Order of two Bloch levels at k = (1/2, 1/2, 0) in a body-centred tetragonal lattice with space group I4̄

A particle in the infinite continuum has H = −∇² + V, with

V = −0.4 C₁ + 0.3 C₂ + 0.2 C₃
C₁ = cos 2z
C₂ = cos x cos z + cos y cos z
C₃ = cos(2x + y) sin z − cos(x − 2y) sin z

The coordinates are the phases bᵢ·r of the conventional cell's reciprocal basis, so ∇² = ∂x² + ∂y² + 0.25∂z², with energies in units of ħ²b₁²/2m. Reciprocal vectors G = (h, j, l) have integer entries with h + j + l even, and |G|² = h² + j² + 0.25l².

At Bloch vector k = (1/2, 1/2, 0), sector A is even under (x, y, z) → (−x, −y, z). Sector B is odd under (−x, −y, z). Bound their lowest levels, E_A and E_B, and Δ = E_B − E_A.

Bounds are rounded outwards (lower ones down, upper ones up), and each term in a sum's upper bound is rounded up. Percentages and bounds on Δ come from the printed numbers.

Term by term V ≥ −(0.4×1 + 0.3×2 + 0.2×2) = −1.4, and subdividing the cell proves V ≥ v = −1.01.

Sector A has symmetrized waves of kinetic energy 0.5, 0.75, 0.75, …, of which nine are needed.

function | kinetic energy t | mean square
f₁ = cos(x/2 + y/2) | 0.5 | 1/2
f₂ = cos(x/2 − y/2) cos z | 0.75 | 1/4
f₃ = cos(x/2 + y/2) cos 2z | 1.5 | 1/4
f₄ = cos(3x/2 + y/2) cos z | 2.75 | 1/4
f₅ = cos(3x/2 + y/2) sin z | 2.75 | 1/4
f₆ = cos(x/2 + 3y/2) cos z | 2.75 | 1/4
f₇ = cos(3x/2 − 3y/2) sin z | 4.75 | 1/4
f₈ = cos(x/2 − 5y/2) sin z | 6.75 | 1/4
f₉ = cos(5x/2 + 3y/2) sin z | 8.75 | 1/4

C₁f₁ = f₃
C₂f₁ = f₂ + (1/2) f₄ + (1/2) f₆
C₃f₁ = (1/2) f₅ − (1/2) f₇ − (1/2) f₈ + (1/2) f₉
Vf₁ = 0.3 f₂ − 0.4 f₃ + 0.15 f₄ + 0.1 f₅ + 0.15 f₆ − 0.1 f₇ − 0.1 f₈ + 0.1 f₉

So f₁ has energy θ = 0.5, and squared couplings (after normalization) w₂ = 0.3²/2 = 0.045, w₃ = 0.4²/2 = 0.08, w₄ = 0.15²/2 = 0.01125, w₅ = 0.1²/2 = 0.005, w₆ = 0.15²/2 = 0.01125, w₇ = 0.1²/2 = 0.005, w₈ = 0.1²/2 = 0.005 and w₉ = 0.1²/2 = 0.005. W = V − v is nonnegative with mean 1.01 in f₁, so Cauchy–Schwarz gives W ≥ |Wf₁⟩⟨Wf₁|/⟨f₁, Wf₁⟩ (Aronszajn). This rank-one term lifts the lowest level of −∇² + v from −0.51 to at least E, for any E between that and the next level, −0.26, at which Σ w/(t + v − E) ≤ 1.01²/(E + 0.51) − 1.01. At E = −0.28 the left side is 0.045/0.02 + 0.08/0.77 + 0.0275/2.02 + 0.005/4.02 + 0.005/6.02 + 0.005/8.02 ≤ 2.250 + 0.104 + 0.014 + 0.002 + 0.001 + 0.001 = 2.372 and the right is at least 3.425, so E_A ≥ −0.28. V averages −0.2 in f₂, so f₁ + u f₂ has energy (0.5 + 0.3 u + 0.275 u²)/(1 + 0.5 u²), and u = −1.3 gives E_A ≤ 0.32.

Sector B starts at t = 0.5, 0.75, 0.75, …, of which eight are needed.

function | t | mean square
g₁ = sin(x/2 + y/2) | 0.5 | 1/2
g₂ = sin(x/2 + y/2) cos 2z | 1.5 | 1/4
g₃ = sin(3x/2 + y/2) sin z | 2.75 | 1/4
g₄ = sin(3x/2 + y/2) cos z | 2.75 | 1/4
g₅ = sin(x/2 + 3y/2) cos z | 2.75 | 1/4
g₆ = sin(3x/2 − 3y/2) sin z | 4.75 | 1/4
g₇ = sin(x/2 − 5y/2) sin z | 6.75 | 1/4
g₈ = sin(5x/2 + 3y/2) sin z | 8.75 | 1/4

C₁g₁ = g₂
C₂g₁ = (1/2) g₄ + (1/2) g₅
C₃g₁ = −(1/2) g₃ − (1/2) g₆ + (1/2) g₇ + (1/2) g₈
Vg₁ = −0.4 g₂ − 0.1 g₃ + 0.15 g₄ + 0.15 g₅ − 0.1 g₆ + 0.1 g₇ + 0.1 g₈

Here θ = 0.5, and w₂ = 0.4²/2 = 0.08, w₃ = 0.1²/2 = 0.005, w₄ = 0.15²/2 = 0.01125, w₅ = 0.15²/2 = 0.01125, w₆ = 0.1²/2 = 0.005, w₇ = 0.1²/2 = 0.005 and w₈ = 0.1²/2 = 0.005. Now W has mean 1.01, and E = −0.27 lies between −0.51 and −0.26. The sum is 0.08/0.76 + 0.0275/2.01 + 0.005/4.01 + 0.005/6.01 + 0.005/8.01 ≤ 0.106 + 0.014 + 0.002 + 0.001 + 0.001 = 0.124, against 1.01²/0.24 − 1.01 ≥ 3.24, so E_B ≥ −0.27. V averages 0 in g₂, so g₁ + u g₂ has energy (0.5 − 0.4 u + 0.75 u²)/(1 + 0.5 u²), and u = 0.37 gives E_B ≤ 0.43.

So far −0.59 ≤ Δ ≤ 0.71, which leaves the order open. Now let P project on a sector's n functions of least kinetic energy, listed above or not. Ritz's upper bound ignores the rest. Schur's lower bound keeps the couplings to them, but lowers V to −1.01 among them. Aronszajn's lowers W = V + 1.01 ≥ 0 to WP(PWP)⁻¹PW, and also bounds the second level, which Temple's inequality needs.

sector | n | Ritz (upper) | Schur | Aronszajn | Temple | (upper − best lower)/splitting | time
A | 1 | 0.50 | −0.33 | −0.28 | no bound | 386% | 4 ms
A | 3 | 0.32 | 0.05 | 0.10 | −0.75 | 109% | 5 ms
A | 7 | 0.231 | 0.193 | 0.197 | 0.086 | 17% | 5 ms
A | 17 | 0.2083 | 0.2050 | 0.2051 | 0.1803 | 1.6% | 7 ms
A | 42 | 0.20613 | 0.20560 | 0.20561 | 0.19847 | 0.26% | 13 ms
A | 101 | 0.2056687 | 0.2056663 | 0.2056664 | 0.2056077 | 0.0011% | 40 ms
B | 1 | 0.50 | −0.27 | −0.27 | no bound | 381% | 4 ms
B | 3 | 0.50 | 0.20 | 0.24 | no bound | 129% | 4 ms
B | 7 | 0.426 | 0.397 | 0.399 | −0.208 | 13% | 5 ms
B | 17 | 0.4104 | 0.4067 | 0.4068 | 0.2640 | 1.8% | 7 ms
B | 42 | 0.40796 | 0.40747 | 0.40748 | 0.37433 | 0.24% | 13 ms
B | 101 | 0.4075434 | 0.4075403 | 0.4075403 | 0.4071706 | 0.0015% | 39 ms

Hence 0.2018716 ≤ Δ ≤ 0.2018770, and A is lower. Among all the levels at this k (uncertified), E_A is band 1 and E_B is band 2.

First-order perturbation theory gives Δ = 0, missing the splitting. Second order gives 0.5 − 0.045/0.25 − 0.08/1 − 0.0275/2.25 − 0.005/4.25 − 0.005/6.25 − 0.005/8.25 ≈ 0.2252 for A, which is provably too high, by about 9.7% of |Δ|. For B it gives 0.5 − 0.08/1 − 0.0275/2.25 − 0.005/4.25 − 0.005/6.25 − 0.005/8.25 ≈ 0.4052, which is provably too low, by about 1.2% of |Δ|.

Against E_B ≈ 0.40754, at n = 7 the Ritz value, 0.42555, is 0.01801 too high and the Schur bound, 0.39787, is 0.00967 too low. The omitted part of the state has mean kinetic energy 2.9 and mean potential −0.2 (uncertified), where the bound assumes −1.01. Giving every omitted function the least of their kinetic energies, 2.75, makes the Schur bound 0.39125, which multiplies its error by 1.7. Using the floor −1.4 instead makes the Schur bound 0.38773, which multiplies its error by 2.0.